Handy–Bessis bounds for the potential −2/r + 0.1r⁴ (three dimensions, ℓ = 1)

A particle in three dimensions has H = p² + V(r), with V = −2/r + 0.1r⁴ and ħ = 2m = 1. Its angular momentum is ℓ = 1. Bound the lowest level of this sector, E₀.

Bounds, including derived ones, are rounded outwards (lower ones down, upper ones up). Widths come from the printed numbers.

The reduced radial function u obeys −u″ + Uu = Eu, with U = 2r⁻² − 2r⁻¹ + 0.1r⁴, and vanishes at the origin like r². The lowest state has no node, so μₜ = ∫rᵗ Gu dr, with G = r², are the moments of a positive measure. For a test function Gh, (H − E)Gh = GR with
  R = −h″ − 4r⁻¹h′ + (0.1r⁴ − 2r⁻¹ − E)h.
At E = E₀, ∫GRu dr = 0. Taking h = rᵗ gives
  0.1μₜ₊₄ − Eμₜ − 2μₜ₋₁ − t(t + 3)μₜ₋₂ = 0
With μ₀ = 1, in terms of E, μ₁, μ₋₁, μ₂ and μ₃,
  μ₄ = 10E + 20μ₋₁
  μ₅ = 20 + 10Eμ₁ + 40μ₋₁
  μ₆ = 100 + 20μ₁ + 10Eμ₂
  μ₇ = 180μ₁ + 20μ₂ + 10Eμ₃

Their Hankel matrix must be positive, also when weighted by r⁻¹. For instance,
  μ₂μ₄ − μ₃² = 10Eμ₂ + 20μ₂μ₋₁ − μ₃² ≥ 0
  μ₃μ₅ − μ₄² = −100E² + 20μ₃ − 400Eμ₋₁ + 10Eμ₁μ₃ + 40μ₃μ₋₁ − 400μ₋₁² ≥ 0
Where that fails, some h has R > 0, which the integral above forbids at E₀. At E = 1.2,
  h = r² − 6r + 9.4
  h′ = 2r − 6
  h″ = 2
  R = 0.1r⁶ − 0.6r⁵ + 0.94r⁴ − 1.2r² + 5.2r − 9.28 + 5.2r⁻¹
R is positive for r > 0, with minimum 0.30 at r ≈ 1.12. As h > 0 too, the local energy E + R/h exceeds E, and E₀ > 1.2 (Barta).
At E = 2.3,
  h = r⁴ − 7r³ + 10r² + 24r − 52.75
  h′ = 4r³ − 21r² + 20r + 24
  h″ = 12r² − 42r + 20
  R = 0.1r⁸ − 0.7r⁷ + r⁶ + 2.4r⁵ − 7.575r⁴ + 14.1r³ − 37r² + 50.8r − 26.675 + 9.5r⁻¹
R is positive for r > 0, with minimum 0.075 at r ≈ 2.00. Here h changes sign at r ≈ 2.62. Kept only where h < 0, so that hR < 0, the test function is a trial state of energy below E, so E₀ < 2.3.
The table has the best bounds found as more moments are used, each with an exactly checked h. Diagonalization guides the search for E. The interval's width is relative to the first excitation energy in this sector, E₁ − E₀ ≈ 4.12.

moments up to | matrix size | E₀ | width | seconds
r⁴ | 3 | none | — | 0.02
r⁶ | 4 | ≥ 1.36 | — | 0.03
r⁸ | 5 | [1.54, 2.18] | 0.16 | 0.03
r¹⁰ | 6 | [1.820, 1.95] | 0.032 | 0.03
r¹² | 7 | [1.849, 1.874] | 0.0061 | 0.04
r¹⁴ | 8 | [1.8609, 1.8657] | 0.0012 | 0.07
r¹⁶ | 9 | [1.86272, 1.86357] | 2.1×10⁻⁴ | 0.08
r²⁰ | 11 | [1.863136, 1.863162] | 6.3×10⁻⁶ | 0.1
r²⁴ | 13 | [1.86314709, 1.8631479] | 2.0×10⁻⁷ | 0.2

With moments up to r¹⁰: without the matrix weighted by r⁻¹, only E₀ ≥ 1.81 is found. Any positive factor may multiply both the measure and the test function, which changes the recursion. With moments up to r¹⁰, and factors scaled to the diagonalized state's size:

factor | E₀ | width
exp(−0.7r) | [1.822, 1.93] | 0.026
exp(−2r) | [1.827, 1.95] | 0.030
exp(−4r) | [1.72, 1.99] | 0.066
exp(−0.2r²) | [1.847, 1.874] | 0.0066
exp(−0.5r²) | [1.8619, 1.871] | 0.0022
exp(−r²) | [−0.1, 2.02] | 0.51

With the factor exp(−0.5r²),
  R = −h″ + (2r − 4r⁻¹)h′ + (0.1r⁴ − r² + 5 − 2r⁻¹ − E)h
  0.1μₜ₊₄ − μₜ₊₂ + [(2t + 5) − E]μₜ − 2μₜ₋₁ − t(t + 3)μₜ₋₂ = 0
At E = 1.8,
  h = r⁴ − 10r³ + 35r² − 46r + 83
  h′ = 4r³ − 30r² + 70r − 46
  h″ = 12r² − 60r + 70
  R = 0.1r⁸ − r⁷ + 2.5r⁶ + 5.4r⁵ − 15.5r⁴ − 48r³ + 161r² − 129.2r + 7.6 + 18r⁻¹
R is positive for r > 0, with minimum 0.46 at r ≈ 1.94. Also h > 0, so E₀ > 1.8.
At E = 1.874,
  h = r⁴ + 4r³ − 35.7r² + 59.3r − 145
  h′ = 4r³ + 12r² − 71.4r + 59.3
  h″ = 12r² + 24r − 71.4
  R = 0.1r⁸ + 0.4r⁷ − 4.57r⁶ + 1.93r⁵ + 32.326r⁴ − 24.796r³ − 145.3982r² + 303.3718r − 214.87 + 52.8r⁻¹
R is positive for r > 0, with minimum 0.17 at r ≈ 1.56. Here h changes sign at r ≈ 3.84, so E₀ < 1.874.

moments up to | E₀ with this factor | width | seconds
r⁴ | none | — | 0.02
r⁶ | [1.39, 2.29] | 0.22 | 0.04
r⁸ | [1.822, 1.871] | 0.012 | 0.05
r¹⁰ | [1.8619, 1.871] | 0.0022 | 0.05
r¹² | [1.86274, 1.8637] | 2.3×10⁻⁴ | 0.06
r¹⁴ | [1.86306, 1.863172] | 2.7×10⁻⁵ | 0.08
r¹⁶ | [1.8631460, 1.863160] | 3.4×10⁻⁶ | 0.1
r²⁰ | [1.86314728, 1.86314747] | 4.6×10⁻⁸ | 0.2

E₀ is concave in the coefficient of r⁴ in V, with slope ⟨r⁴⟩. The same method gives E₀ ≥ 1.773082 at 0.09 and E₀ ≥ 1.9477565 at 0.11. The chords to E₀ ≤ 1.86314747 at 0.1 put ⟨r⁴⟩ in [8.46, 9.01], and diagonalization gives 8.72.

Perturbation theory about the Coulomb potential −8/r, whose lowest state is r² exp(−2r), multiplies that state by 1 + h₁ + h₂ + …, with
  h₁ = (7200r − 315r² − 140r³ − 60r⁴ − 24r⁵)/4800
  h₂ = (2696420475r² − 289398900r³ − 99899100r⁴ − 32273640r⁵ − 9410800r⁶ + 3529920r⁷ + 930720r⁸ + 206080r⁹ + 32256r¹⁰)/2580480000
Its partial sums, of the terms as rounded, compare with the best bounds on E₀ as follows.

order | energy term | sum | (sum − nearer bound)/(E₁ − E₀)
0 and 1 | 85/32 ≈ 2.656 | 2.656 | 0.19
2 | ≈ −1.449 | 1.207 | −0.16
3 | ≈ 4.365 | 5.572 | 0.90
4 | ≈ −102.808 | −97.236 | −24

Let E* be the lowest level for ℓ = 2. With test functions r³ exp(−0.5r²) h,
  R = −h″ + (2r − 6r⁻¹)h′ + (0.1r⁴ − r² + 7 − 2r⁻¹ − E)h
  0.1μₜ₊₄ − μₜ₊₂ + [(2t + 7) − E]μₜ − 2μₜ₋₁ − t(t + 5)μₜ₋₂ = 0
  μ₄ = −70 + 10E + 20μ₋₁ + 10μ₂
  μ₅ = 20 − 90μ₁ + 10Eμ₁ + 60μ₋₁ + 10μ₃
  μ₆ = −560 + 100E + 20μ₁ + 200μ₋₁ − 10μ₂ + 10Eμ₂
At E = 3.78,
  h = r⁴ − 10r³ + 32r² − 39r + 59
  h′ = 4r³ − 30r² + 64r − 39
  h″ = 12r² − 60r + 64
  R = 0.1r⁸ − r⁷ + 2.2r⁶ + 6.1r⁵ − 14.88r⁴ − 55.2r³ + 156.04r² − 27.58r − 180.02 + 116r⁻¹
R is positive for r > 0, with minimum 0.17 at r ≈ 2.19. Also h > 0, so E* > 3.78.
At E = 3.88,
  h = r⁴ + 10r³ − 56.5r² + 75r − 230
  h′ = 4r³ + 30r² − 113r + 75
  h″ = 12r² + 60r − 113
  R = 0.1r⁸ + r⁷ − 6.65r⁶ − 2.5r⁵ + 44.62r⁴ + 14.2r³ − 228.28r² + 257r − 76.6 + 10r⁻¹
R is positive for r > 0, with minimum 0.38 at r ≈ 1.58. Here h changes sign at r ≈ 3.81, so E* < 3.88.
Moments up to r²⁰ put E* in [3.85375866, 3.85375893], and E* − E₀ in [1.99061119, 1.99061165].